Free energy of dense polymers with rings on the square lattice

Each edge of the infinite square lattice is empty (0) or carries a bond (1). A vertex has Boltzmann weight 1 with one bond; 2 with two bonds in line; 3 with two bonds at a right angle; and is otherwise forbidden. Bound κ = lim Z^(1/N), where Z sums these weights on a rectangle of N vertices, with the outgoing edges free. The free energy per vertex is −kT ln κ.

Bounds are rounded outwards (lower ones down, upper ones up), and the gaps between them come from the printed numbers.

Let λₙ and μₙ be the growth factors of Z per row on an open strip and on a cylinder, with rows of n vertices. Building Z column by column instead uses a matrix S that is symmetric, because the weights are mirror symmetric. Rayleigh's principle for S, with half of a strip as trial vector, gives κ^(n−m) ≥ λₙ/λₘ for even m < n, and tr Sⁿ gives κⁿ ≤ μₙ for even n (Calkin–Wilf).

Each growth factor is the top eigenvalue of a transfer matrix T, in which a row stands for the n edges that lead to the next. Rows equivalent under spatial symmetry form one class. Entry (i, j) sums the weights of all rows of class j that can follow one of class i. Rows that are forbidden, or that nothing can follow, are left out.

With no vertices a row is one free edge, so λ₀ = 2.
Strip of 1, on 0, 1: T = [4 7; 7 2], so λ₁ = 3 + 5√2 ≈ 10.071.
Strip of 2, on 00, 01, 11: T = [10 26 25; 13 27 8; 25 16 4] has the characteristic factor x³ − 41x² − 673x + 8027, so λ₂ ≈ 51.097.
Cylinder of 2, joined both ways round, on 00, 01, 11: T = [6 12 19; 6 19 2; 19 4 4] has the characteristic factor x³ − 29x² − 227x + 5827, so μ₂ ≈ 30.112.
Strip of 3, on 000, 001, 010, 011, 101, 111: T = [24 66 19 98 42 88; 33 48 49 108 6 26; 19 98 2 16 88 32; 49 108 8 36 26 16; 42 12 88 52 0 4; 88 52 32 32 4 8] maps (58, 48, 43, 45, 36, 42) to (14995, 12493, 11124, 11598, 9304, 10896), so 11598/45 ≤ λ₃ ≤ 12493/48. Numerically, λ₃ ≈ 258.92.
Cylinder of 3, on 000, 001, 011, 111: T = [14 39 72 28; 13 50 40 20; 24 40 40 4; 28 60 12 8] maps (38, 31, 28, 29) to (4569, 3744, 3388, 3492), so 4569/38 ≤ μ₃ ≤ 3388/28. Numerically, μ₃ ≈ 120.70.
Strip of 4, on 0000, 0001, 0010, 0011, 0101, 0110, 0111, 1001, 1011, 1111: T = [58 158 102 246 120 109 332 109 318 313; 79 123 183 207 165 166 351 20 90 98; 51 183 115 190 172 20 106 159 337 104; 123 207 190 325 62 80 144 66 110 52; 60 165 172 62 313 26 108 24 98 16; 109 332 40 160 52 4 32 313 208 64; 166 351 106 144 108 16 72 98 68 32; 109 40 318 132 48 313 196 4 24 40; 159 90 337 110 98 104 68 12 40 8; 313 196 208 104 32 64 64 40 16 16] maps (50, 41, 38, 39, 28, 37, 34, 35, 30, 33) to (65213, 53350, 50100, 51450, 36425, 48821, 44925, 46091, 39524, 43494), so 36425/28 ≤ λ₄ ≤ 44925/34. Numerically, λ₄ ≈ 1313.1.
Cylinder of 4, on 0000, 0001, 0011, 0101, 0111, 1111: T = [34 128 268 36 312 199; 32 156 184 78 259 38; 67 184 299 12 100 40; 18 156 24 199 76 4; 78 259 100 38 84 8; 199 152 160 8 32 16] maps (55, 41, 43, 23, 34, 38) to (37640, 28112, 29282, 15731, 23243, 25937), so 29282/43 ≤ μ₄ ≤ 28112/41. Numerically, μ₄ ≈ 683.43.

Each eigenvalue lies between a Rayleigh quotient and the largest ratio (Tv)ᵢ/vᵢ of a positive vector (Collatz–Wielandt), and what follows uses those enclosures unrounded, or the exact values. The table skips some odd n, takes the best m, and gives the least gap so far in ln κ over the estimated entropy, Δ ≈ 0.844 per vertex.
n | m | κ ≥ | κ ≤ | gap/Δ | time
1 | 0 | 5.0355 | – | – | <0.01 s
2 | 0 | 5.0545 | 5.4875 | 9.7% | <0.01 s
3 | 2 | 5.0673 | – | 9.4% | <0.01 s
4 | 2 | 5.0693 | 5.1130 | 1.0% | <0.01 s
5 | 4 | 5.0704 | – | 0.99% | <0.01 s
6 | 4 | 5.0706 | 5.0772 | 0.15% | <0.01 s
8 | 6 | 5.0708 | 5.0721 | 0.030% | <0.01 s
10 | 8 | 5.07081 | 5.07108 | 0.0063% | <0.01 s
12 | 10 | 5.070816 | 5.070879 | 0.0015% | 0.03 s
14 | 12 | 5.070816 | 5.070833 | 0.00040% | 0.2 s
16 | 14 | 5.0708167 | 5.0708209 | 9.8×10⁻⁵% | 0.6 s

Parity matters here: λ₂/λ₁ = 5.0736 exceeds κ and μ₃^(1/3) = 4.942 is below κ. The trial vector may also weight the states 0, 1 along each side of the strip: (9, 8) lifts √(λ₂/λ₀) from 5.0545 to 5.0607, and (9, 8) lifts √(λ₄/λ₂) from 5.06930 to 5.07006.

Altogether 1.62350188 ≤ ln κ ≤ 1.62350272. With all weights raised to the powers 1 ∓ 0.002, μ₁₆ gives κ ≤ 5.0629295 and κ ≤ 5.0787289. As ln κ is convex in that power, chords to κ ≥ 5.0708167 bound its slope, the mean log weight per vertex: 0.7783 ≤ ⟨ln w⟩ ≤ 0.7796. So the entropy has 0.8439 ≤ ln κ − ⟨ln w⟩ ≤ 0.8453.